The low levels of Li₂HeH₄¹¹⁺ as a piece of the simple cubic lattice

Nuclei 1–7, of charges 1, 1, 3, 2, 3, 1, 1, are fixed at (0,0,0), (0,1,1), (1,0,0), (1,0,1), (1,1,1), (2,0,0) and (2,1,1), in units of 0.8. An electron in ℝ³, at distances r₁, …, r₇ from them, has H = −½Δ − 1/r₁ − 1/r₂ − 3/r₃ − 2/r₄ − 3/r₅ − 1/r₆ − 1/r₇ in atomic units. Which levels lie below −7.22, and in what order?

Bounds are rounded outwards (lower ones down, upper ones up). Gaps come from the printed bounds.

The point group C₂v makes the sites within {1,2,6,7} and {3,5} equivalent. Its 4 symmetry sectors are named here by a function that belongs to each, about the centroid, (s) being the invariant one. The second level of (s) is called 2(s). One s orbital on each of the 7 sites spans 3×(s), (x), 2×(y+z) and (x(y+z)), and the 21 p orbitals span 6×(s), 5×(x), 6×(y+z) and 4×(x(y+z)).

The table gives the distances Rᵢⱼ and, from their unrounded values, the potential of the other charges Zⱼ and ⟨H⟩ (rounded up) in each nucleus's own 1s orbital.
site | to 1 | to 2 | to 3 | to 4 | to 5 | to 6 | to 7 | Σ Zⱼ/Rᵢⱼ | 1s energy
1 | 0 | 1.13 | 0.8 | 1.13 | 1.39 | 1.6 | 1.96 | 9.70 | −7.83
3 | 0.8 | 1.39 | 0 | 0.8 | 1.13 | 0.8 | 1.39 | 9.10 | −13.4
4 | 1.13 | 1.13 | 0.8 | 0 | 0.8 | 1.13 | 1.13 | 11.0 | −12.1

By Birman–Schwinger, the levels below −(3.8)²/2 are as many as the eigenvalues above 3.8 of Σ ZᵢPᵢₙ/n, where Zᵢ is site i's charge and Pᵢₙ projects on its shell n of Sturmians (hydrogen orbitals with exponent 3.8) in the inner product of −½Δ + 7.22. Past shell N, replacing 1/n by 0 can only lower that count, and by 1/(N+1) only raise it. The larger count is finite once 12/(N+1) < 3.8, from N = 3 on. Interval arithmetic gives these numbers of levels in each sector, and of states in all:
N | (s) | (x) | (y+z) | (x(y+z)) | states | time
2 | ≥1 | ≥0 | ≥0 | ≥0 | ≥1 | 20 ms
3 | 2–5 | 1 | 1–3 | 0–1 | 4–10 | 50 ms
4 | 2–4 | 1 | 1–2 | 0–1 | 4–8 | 70 ms
6 | 4 | 1 | 1 | 1 | 7 | 0.2 s
So exactly 7 states, not counting spin, lie below −7.22.

Moving the exponent from 3.8 until a count changes encloses each level E.
level | N=4 (0.3 s) | N=8 (1.6 s) | N=11 (12 s) | functions | last gap/(−E)
1(s) | [−15.2, −13.9] | [−14.82, −14.68] | [−14.786, −14.733] | 953 | 0.4%
2(s) | [−10.6, −8.9] | [−10.10, −9.97] | [−10.064, −10.014] | 953 | 0.5%
3(s) | [−8.42, −6.49] | [−7.80, −7.67] | [−7.767, −7.720] | 953 | 0.6%
4(s) | [−7.85, −5.86] | [−7.63, −7.52] | [−7.610, −7.574] | 953 | 0.5%
1(x) | [−9.74, −8.76] | [−9.635, −9.613] | [−9.6308, −9.6241] | 851 | 0.07%
1(y+z) | [−13.4, −10.9] | [−12.72, −12.46] | [−12.66, −12.55] | 917 | 0.9%
1(x(y+z)) | [−7.75, −5.85] | [−7.458, −7.407] | [−7.450, −7.435] | 821 | 0.2%
Of 15 pairs of levels in different sectors, these columns order 12, 15 and 15. N = 11 proves 1(s) < 1(y+z) < 2(s) < 1(x) < 3(s) < 4(s) < 1(x(y+z)).

The first excitation, to 1(y+z), costs between 2.07 and 2.24.

With all lengths times 2, N = 11 gives 1(s) in [−9.34, −9.05], 1(y+z) in [−9.18, −8.83], 2(s) in [−7.46, −7.30], 1(x) in [−6.036, −6.024], 3(s) in [−5.876, −5.788], 4(s) in [−5.190, −5.147] and 1(x(y+z)) in [−5.369, −5.343]. So on the way 4(s) crosses 1(x(y+z)).